A renormalized lower bound for the spin-1 XXZ chain with rhombic anisotropy and off-diagonal exchange

Each site n ∈ ℤ has a spin Sₙ of length 1 (ħ = 1), and

H = Σₙ [SˣₙSˣₙ₊₁ + SʸₙSʸₙ₊₁ + 0.5 SᶻₙSᶻₙ₊₁ − 0.25 [(Sˣₙ)² − (Sʸₙ)²] + SᶻₙSˣₙ₊₁ + SˣₙSᶻₙ₊₁].

Bound the ground-state energy per site, e, by consistent marginals that a matrix-product tensor compresses.

Bounds are rounded outwards (lower ones down, upper ones up). Gaps come from the printed numbers.

Turning every second spin by π about y makes the summand −SˣₙSˣₙ₊₁ + SʸₙSʸₙ₊₁ − 0.5 SᶻₙSᶻₙ₊₁ − 0.25 (Sˣₙ)² + 0.25 (Sʸₙ)² − SᶻₙSˣₙ₊₁ − SˣₙSᶻₙ₊₁, and all below is in that frame. Take the matrix-product state with A(+) = [[8, 5], [5, 2]], A(0) = [[−21, −6], [−6, 5]] and A(−) = [[30, −5], [−5, −5]]. On the entries 11, 12, 22 of a symmetric M, its transfer map M → ΣAMAᵀ is [[1405, 32, 86], [16, −153, 5], [86, 10, 54]], with leading eigenvalue 1410.79. Contracting with the fixed point [[0.940, 0.010], [0.010, 0.060]] (shown rounded) on both sides gives ⟨SˣₙSˣₙ₊₁⟩ = 0.666150, ⟨SʸₙSʸₙ₊₁⟩ = −0.060667, ⟨SᶻₙSᶻₙ₊₁⟩ = 0.382773, ⟨(Sˣₙ)²⟩ = 0.827821, ⟨(Sʸₙ)²⟩ = 0.490390, ⟨SᶻₙSˣₙ₊₁⟩ = 0.440915 and ⟨SˣₙSᶻₙ₊₁⟩ = 0.440915, so e ≤ −1.8843. Bond dimension χ = 16 gives e ≤ −1.88458. The best product state found has −1.86420, which puts the correlation energy at about 0.02038. Gaps to −1.88458, in brackets below, are fractions of that.

Minimizing the energy over density matrices of a window whose left and right marginals agree gives e ≥ −1.983 on 2 sites (483%), −1.8921 on 3 (37%), −1.8862 on 4 (7.9%) and −1.88482 on 5 (1.2%), the last in 11 s.

Beyond four sites, keep only ω = (1⊗W⊗1)ρ(1⊗W⊗1)ᵀ, of side 9χ², where W sends the inner spins to the product of their matrices: ++ → [[89, 50], [50, 29]], +0 → [[−198, −23], [−117, −20]], +− → [[215, −65], [140, −35]], 0+ → [[−198, −117], [−23, −20]], 00 → [[477, 96], [96, 61]], 0− → [[−600, 135], [−205, 5]], −+ → [[215, 140], [−65, −35]], −0 → [[−600, −205], [135, 5]], −− → [[925, −125], [−125, 50]], and so on. If R and L multiply in one more spin's matrix on the right and on the left, the next length's ω′ ⪰ 0 has tr_right ω′ = (1⊗R)ω(1⊗R)ᵀ and tr_left ω′ = (L⊗1)ω(L⊗1)ᵀ. The true state meets all these conditions whatever the tensor, so each entry below is a lower bound on e. A column ends when it stalls, closes the gap or grows costly.

sites | side of ρ | the tensor above | a χ = 3 tensor with energy −1.88457
6 | 729 | −1.88547 (4.4%), 0.3 s | −1.88526 (3.3%), 3 s
8 | 6561 | −1.88547 (4.4%), 0.5 s | −1.88526 (3.3%), 6 s

With χ = 2 or 3, compression by these tensors does no better than five full sites. A random χ = 2 tensor gives −1.88484 (1.3%) on 12 sites. Altogether −1.88482 ≤ e ≤ −1.88458. The lower bound comes from the uncompressed window of five sites, and the upper from the state with χ = 16, by separate certificates that are not printed.

uncertified mean, in the turned frame | optimum on 8 sites, χ = 3 | a trial state of large χ
SˣₙSˣₙ₊₁ | 0.6631 | 0.6635
SʸₙSʸₙ₊₁ | −0.0648 | −0.0619
SᶻₙSᶻₙ₊₁ | 0.3862 | 0.3861
(Sˣₙ)² | 0.8253 | 0.8257
(Sʸₙ)² | 0.4920 | 0.4915
SᶻₙSˣₙ₊₁ | 0.4405 | 0.4413
SˣₙSᶻₙ₊₁ | 0.4405 | 0.4413